7 repelling beads joined by 9 springs

Classical beads a to g move in a plane. Each of the springs ab, ac, ad, bc, bd, be, cd, ef, fg has the energy r²/2, and each of the 21 pairs of beads adds 1/r³, r being their distance. Springs can cross. Enclose the lowest energy E₀.

Bounds are rounded outwards (lower ones down, upper ones up), the best c down, and energies in other dimensions up. Unless stated otherwise, gaps come from the printed bounds.

For any w > 0, 1/r³ ≥ m(w) − wr²/2 with m = (5/2)(w/3)^(3/5), and equality at w = 3/r⁵. Giving each pair a weight w leaves Σ m(w) plus a quadratic form in the positions, with the matrix Ω = L − L(w), where L is the springs' graph Laplacian and L(w) that of the weights. So Ω ⪰ 0 proves E₀ ≥ Σ m(w).

Equal weights. The degrees are 3, 4, 3, 3, 2, 2, 1, and det(λ − L) = λ(λ − 4)²(λ⁴ − 10λ³ + 31λ² − 32λ + 7). Its lowest nonzero root, 0.2955, must cover the eigenvalue 7w of L(w), so w = 0.04221 (rounded down) and E₀ ≥ 4.06.

Paths. There are 9, 5, 4, 3 pairs at graph distances D = 1, 2, 3, 4. Try w = c/D⁵. By Cauchy–Schwarz a pair's r² is at most D times the sum of r² along a shortest path, so it loads each spring there by c/D⁴, shared equally among such paths. The loads, divided by c, are
be: 1 + 4/16 + 4/81 + 3/256 = 1.3111
ef: 1 + 2/16 + 4/81 + 3/256 = 1.1861
fg: 1 + 1/16 + 1/81 + 3/256 = 1.0866
ab bc bd: 1 + 1/16 + 1/81 + 1/256 = 1.0788
ac ad cd: 1
Loads up to 1 keep Ω ⪰ 0, so c ≈ 0.7627. The unrounded c gives m ≈ 1.0992, 0.1374, 0.0407, 0.0172 and E₀ ≥ 10.79. Testing Ω directly allows c = 0.8344, for 11.39.

Free weights. E is convex in the Gram matrix of the beads, so its minimum in 6 dimensions is easy to find, and its unrounded distances give the best w, here rounded down.
pairs | D | r | w | m | r in 2D
ab bc bd | 1 | 1.270 | 0.908 | 1.2204 | 1.14–1.64
ac ad cd | 1 | 1.241 | 1.01 | 1.3009 | 1.12–1.55
be | 1 | 1.328 | 0.726 | 1.0672 | 1.33
ef | 1 | 1.290 | 0.839 | 1.1639 | 1.29
fg | 1 | 1.266 | 0.922 | 1.2317 | 1.27
ae ce de | 2 | 2.482 | 0.0318 | 0.1634 | 2.30–2.97
bf | 2 | 2.618 | 0.0243 | 0.1390 | 2.62
eg | 2 | 2.556 | 0.0274 | 0.1494 | 2.56
af cf df | 3 | 3.736 | 0.00412 | 0.0479 | 3.54–4.26
bg | 3 | 3.884 | 0.00339 | 0.0426 | 3.89
ag cg dg | 4 | 4.984 | 0.000975 | 0.0202 | 4.79–5.53
Ω has the diagonal 0.035, 0.522, 0.035, 0.035, 0.312, 0.202, 0.044, and exact elimination finds only the positive pivots 0.04, 0.281, 0.02, 0.01, 0.04, 0.004. So E₀ ≥ 12.05. Weights of 14 digits (0.01 s) give 12.07, and with the best of 150 descents in 2D,
12.07 ≤ E₀ ≤ 12.70.

Relative to the upper bound, the gap is 68% with equal weights, 15% with paths, 10% with the best c and 5.0% with free weights. The relaxed optimum spans 3 dimensions (numerically), with Σx² = 23.9, 0.770, 0.770 along its principal axes. The trial has Σx² = 24.9, 1.20. Of the gap, from unrounded values, under 0.1% is the quadratic form Ω, and the tangents lose over 99.9%, led by the rows of ab (50.8%), ac (45.1%) and ae (3.4%). The best energies found in 1D (16.78) and in 3D (12.08) obey the same bound.